Bosons with three-body repulsion on the square tube at fixed chemical potential: moment bootstrap

Each site of the infinite square tube (four legs, joined by a ring of rungs at every step) holds any number of bosons, n = b†b. A site has 2 leg bonds and 2 rung bonds.
H = −Σ_leg (b_i†b_j + h.c.) − Σ_rung (b_i†b_j + h.c.) + 15 Σ n_i(n_i − 1) + 10 Σ n_i(n_i − 1)(n_i − 2) − 15 Σ n_i.
Bound e, the lowest energy per site over all particle numbers.

Bounds and proved ranges are rounded outwards (lower ends down, upper ends up). Gaps come from the rounded bounds.

For a first lower bound, dropping (b_i − b_j)†(b_i − b_j) ≥ 0 from every bond leaves 15n(n − 1) + 10n(n − 1)(n − 2) − 19n on each site. For n = 0, 1, 2, … this convex function starts 0, −19, −8, 93, so e ≥ −19.

Trial states give the upper bounds −15 from mean-field theory, which has n = 1; −15.1346 from a product of clusters of 4 sites; −15.0854, −15.1911, −15.2545 and −15.2702 from matrix-product states of bond dimension 2, 4, 8 and 12.

The bootstrap works with the moments of a large periodic lattice's ground state, which stays a ground state when averaged over the space group, complex conjugation and the global phase. Let 1 be a neighbour of site 0 across a leg bond and 2 be a neighbour across a rung bond, and average over the choices. Then
e = −15⟨n⟩ + 15⟨b†²b²⟩ + 10⟨b†³b³⟩ − 2⟨b₀†b₁⟩ − 2⟨b₀†b₂⟩.
Minimizing this under constraints that the ground state obeys gives a lower bound. For any operators O, the matrix ⟨O†O′⟩ is positive (positivity), and ⟨[H, O]⟩ = 0 (stationarity). As no O can lower the energy, the matrix G(O, O′) = ½⟨O†[H, O′] + O′†[H, O]⟩ is positive too (stability). For example,
G(b, b) = 15⟨n⟩ − 30⟨b†²b²⟩ − 30⟨b†³b³⟩ + 2⟨b₀†b₁⟩ + 2⟨b₀†b₂⟩
G(b†, b†) = −15 + 45⟨n⟩ + 120⟨b†²b²⟩ + 30⟨b†³b³⟩ − 2⟨b₀†b₁⟩ − 2⟨b₀†b₂⟩
G(n, n) = 2⟨b₀†b₁⟩ + 2⟨b₀†b₂⟩
G(b², b²) = −120⟨b†³b³⟩ − 60⟨b†⁴b⁴⟩ + 4⟨b₀†²b₀b₁⟩ + 4⟨b₀†²b₀b₂⟩
G(b†b², b†b²) = −15⟨b†²b²⟩ − 195⟨b†³b³⟩ − 180⟨b†⁴b⁴⟩ − 30⟨b†⁵b⁵⟩ + 4⟨b₀†²b₀b₁⟩ + 4⟨b₀†²b₀b₂⟩ + 2⟨b₀†³b₀²b₁⟩ + 2⟨b₀†³b₀²b₂⟩
G(b†², b†²) = 720⟨n⟩ + 1440⟨b†²b²⟩ + 600⟨b†³b³⟩ + 60⟨b†⁴b⁴⟩ − 8⟨b₀†b₁⟩ − 8⟨b₀†b₂⟩ − 4⟨b₀†²b₀b₁⟩ − 4⟨b₀†²b₀b₂⟩
G(b, b†b²) = −15⟨b†²b²⟩ − 90⟨b†³b³⟩ − 30⟨b†⁴b⁴⟩ + 2⟨b₀†²b₀b₁⟩ + 2⟨b₀†²b₀b₂⟩

The first rung is positivity for the operators 1, b₀², b₀³, and b, b† and n on site 0 and its 4 neighbours. Later rungs add stationarity and stability, which grow with the moments in use, and these groups of operators with their adjoints (not counting any that the first rung has):
hops (8 operators): b_i†b_j, n_j on bonds at site 0
far (46 operators): b within four steps
two-step (26 operators): b_i†b_k for two-step paths that contain site 0
cubics (42 operators): b_i, n_i b_i, n_i b_j, b_i†b_j² on the hops' bonds
pairs (17 operators): b_i², b_i b_j there
quartics (25 operators): b_i†²b_i², b_i†²b_i b_j, n_i n_j there
integers: ⟨O†(n₀ − m)(n₀ − m − 1)O′⟩ is positive, for m = 0…3 and O of degree 2 or less
Each dual certificate is checked in interval arithmetic. Its residual is controlled by a priori bounds ⟨b†ᵏbᵏ⟩ ≤ 1.7, 1.1, 0.23, 0.095, … for k = 1, 2, …, which follow from G(bᵏ, bᵏ) ≥ 0.

Each row keeps the earlier constraints. Where there was a choice, the first column shows the gap that each candidate would leave, and the best was taken. Gaps to −15.2702 are relative to the size of the best trial state's hopping energy, which is 0.550.
gap if added | added | moments | largest matrix | e ≥ | gap | seconds (other candidates excluded)
– | first rung | 13 | 6 | −19.2667 | 727% | 0.02
– | stationarity and stability | 26 | 6 | −19.2667 | 727% | 0.03
hops 164%, far 727%, two-step 402%, cubics 112%, pairs 727%, quartics 560%, integers 678% | cubics | 100 | 26 | −15.8855 | 112% | 0.06
hops 44%, far 105%, two-step 93%, pairs 112%, quartics 36%, integers 30% | integers | 108 | 26 | −15.4325 | 30% | 0.2
hops 26%, far 15%, two-step 27%, pairs 28%, quartics 28% | far | 222 | 49 | −15.3526 | 15% | 0.4
hops 11%, two-step 14%, pairs 13%, quartics 12% | hops | 271 | 49 | −15.3326 | 11% | 0.8
two-step 8.4%, pairs 11%, quartics 6.8% | quartics | 374 | 49 | −15.3075 | 6.8% | 0.7
two-step 5.3%, pairs 6.6% | two-step | 660 | 65 | −15.2994 | 5.3% | 2
– | pairs | 668 | 65 | −15.2950 | 4.5% | 2
The last rung has 33 stationarity equations. Its gap is 16% without cubics, 14% without far, 10% without hops, 8.4% without stability, 7.7% without quartics, 6.6% without two-step, 5.3% without pairs, 4.9% without integers and 4.9% without stationarity.

Some optimal moments of the first and last rungs follow. They are uncertified, and quantities at an optimum use their unrounded values. Extremizing a moment on the last rung, with the energy held below the best trial state's, proves a range for it. A dash marks a first-rung moment that isn't in e.
moment | first rung | last rung | proved range
⟨n⟩ | 1.133 | 1.003 | 0.995 to 1.013
⟨b†²b²⟩ | 0.151 | 0.028 | 0.015 to 0.053
⟨b₀†b₁⟩ | 1.13 | 0.17 | 0.12 to 0.23
⟨b₀†b₂⟩ | 1.13 | 0.17 | 0.12 to 0.24
⟨n₀n₁⟩ | – | 1.000 | 0.983 to 1.019
⟨b†³b³⟩ | 0.0000 | 0.000002 | −0.0001 to 0.0020
The bounds leave open whether the density is exactly 1. In all, −15.2950 ≤ e ≤ −15.2702. Fitted to the last rung's moments, the operator A ≈ b₀ + 12.7n₀b₀ − 1.77 Σ_leg b_j − 1.76 Σ_rung b_j + 0.89n₀ Σ_leg b_j + 0.89n₀ Σ_rung b_j − 1.09 Σ_leg n_j b_j − 1.24 Σ_rung n_j b_j has ⟨A†A⟩ = 0.063 before rounding, against 1.0 for its first term alone, so its square is a nearly tight constraint.

With stationarity, stability, cubics, integers and far added, at other chemical potentials:
coefficient of Σ n | e ≥ | trial state's e | ⟨n⟩
0 | −1.44 | −1.26 | 0.39 to 0.77
−15/2 | −7.838 | −7.770 | 0.964 to 1.010
−45/2 | −23.36 | −22.81 | 0.99 to 1.42
−30 | −33.62 | −32.50 | 1.22 to 1.82